Nucleation of superconductivity in a film in a reversing magnetic field

The linearized Ginzburg–Landau operator H = −∂²/∂x² + (−i∂/∂y − A(x))² acts in the continuum strip, with ∂ψ/∂x = 0 at x = 0 and ∂ψ/∂x = −½ψ at x = 4. The field B = A′ is 0.5 for 0 < x < 1.5, 0 for 1.5 < x < 2.5 and −1 for 2.5 < x < 4, and A(0) = 0. Enclose E, the bottom of the spectrum.

Bounds are rounded outwards (lower ones down, upper ones up), and the least values of G and the parabolas' minima are rounded down. Gaps come from the printed numbers.

Here A = ½x, 0.75 and −x + 3.25 in turn. For ψ = e^(iky)f(x), the potential for f is (A − k)², with lowest level E(k).

From above, take f = 63 + 4x − 4x² on 0 < x < 4.
x | ∫f² | ∫f′² | ∫Af² | ∫A²f²
0 to 1.5 | 59553/10 | 24 | 175851/80 | 1215243/1120
1.5 to 2.5 | 45008/15 | 448/3 | 11252/5 | 8439/5
2.5 to 4 | 17703/10 | 744 | 8019/20 | 382239/1120
The best k is ⟨A⟩ ≈ 0.4521, with energy 0.0855 + 0.2903 − 0.2044 + 0.0105 (the last from the boundary), so E ≤ 0.182.

At k = 0.4, for any continuous F, expanding ∫(f′ + Ff)² ≥ 0 bounds E(k) by the least of G = F′ − F² + (A − 0.4)².
x | F | G | least
0 to 0.25 | 0.04x | 0.2 − 0.4x + 0.2484x² | 0.115
0.25 to 0.5 | −0.02 + 0.12x | 0.2796 − 0.3952x + 0.2356x² | 0.140
0.5 to 0.75 | −0.02 + 0.12x | 0.2796 − 0.3952x + 0.2356x² | 0.115
0.75 to 1 | −0.02 + 0.12x | 0.2796 − 0.3952x + 0.2356x² | 0.113
1 to 1.25 | −0.02 + 0.12x | 0.2796 − 0.3952x + 0.2356x² | 0.120
1.25 to 1.5 | 0.03 + 0.08x | 0.2391 − 0.4048x + 0.2436x² | 0.113
1.5 to 1.75 | 0.09 + 0.04x | 0.1544 − 0.0072x − 0.0016x² | 0.136
1.75 to 2 | 0.09 + 0.04x | 0.1544 − 0.0072x − 0.0016x² | 0.133
2 to 2.25 | 0.09 + 0.04x | 0.1544 − 0.0072x − 0.0016x² | 0.130
2.25 to 2.5 | 0.09 + 0.04x | 0.1544 − 0.0072x − 0.0016x² | 0.126
2.5 to 2.75 | −0.21 + 0.16x | 8.2384 − 5.6328x + 0.9744x² | 0.117
2.75 to 3 | −0.32 + 0.2x | 8.2201 − 5.572x + 0.96x² | 0.134
3 to 3.25 | −0.32 + 0.2x | 8.2201 − 5.572x + 0.96x² | 0.144
3.25 to 3.5 | 0.07 + 0.08x | 8.1976 − 5.7112x + 0.9936x² | 0.131
3.5 to 3.75 | 0.91 − 0.16x | 7.1344 − 5.4088x + 0.9744x² | 0.140
3.75 to 4 | 2.56 − 0.6x | 0.9689 − 2.628x + 0.64x² | 0.113
The boundary terms have the right sign, as F(0) = 0 ≥ 0 and F(4) = 0.16 ≤ 0.5, so E(0.4) ≥ 0.113, against an uncertified estimate of 0.173.

A ranges from −0.75 to 0.75, and beyond those k the potential only rises. In between, E(k) − k² is a minimum of functions linear in k, so it's concave and lies above its chords. Fine step potentials bound E(k) at each node:
k | E(k) ≥ | parabola below E back to the last node (rounded) | its minimum
−0.75 | 1.307 | – | –
0.3 | 0.188 | k² − 0.6157k + 0.2827 | 0.188 at 0.3
0.4 | 0.173 | k² − 0.8500k + 0.3530 | 0.173 at 0.4
0.75 | 0.258 | k² − 0.9071k + 0.3759 | 0.170 at 0.45
The weakest stretch, 0.4 to 0.75, gives E ≥ 0.170.

Finite elements at k = 0.436 give E ≤ 0.171955. Adding nodes where the bound is weakest, with each E(k) bounded to five places:
nodes | weakest k | lower | gap/max abs(B) | seconds
2 | 0.35 | 0.098 | 0.074 | 0.08
4 | 0.45 | 0.1702 | 0.0018 | 0.1
6 | 0.43 | 0.171916 | 3.9e-5 | 0.2
With 6 nodes, the parabolas stay above the unrounded upper bound outside [0.4, 0.47], so any minimizing k lies there.

At k = 0.436, ⟨x⟩ ≈ 1.40, ⟨(A − k)²⟩ ≈ 0.0887 and E″ ≈ 1.8, and the regions hold 0.5873, 0.2592 and 0.1535 of the state (uncertified).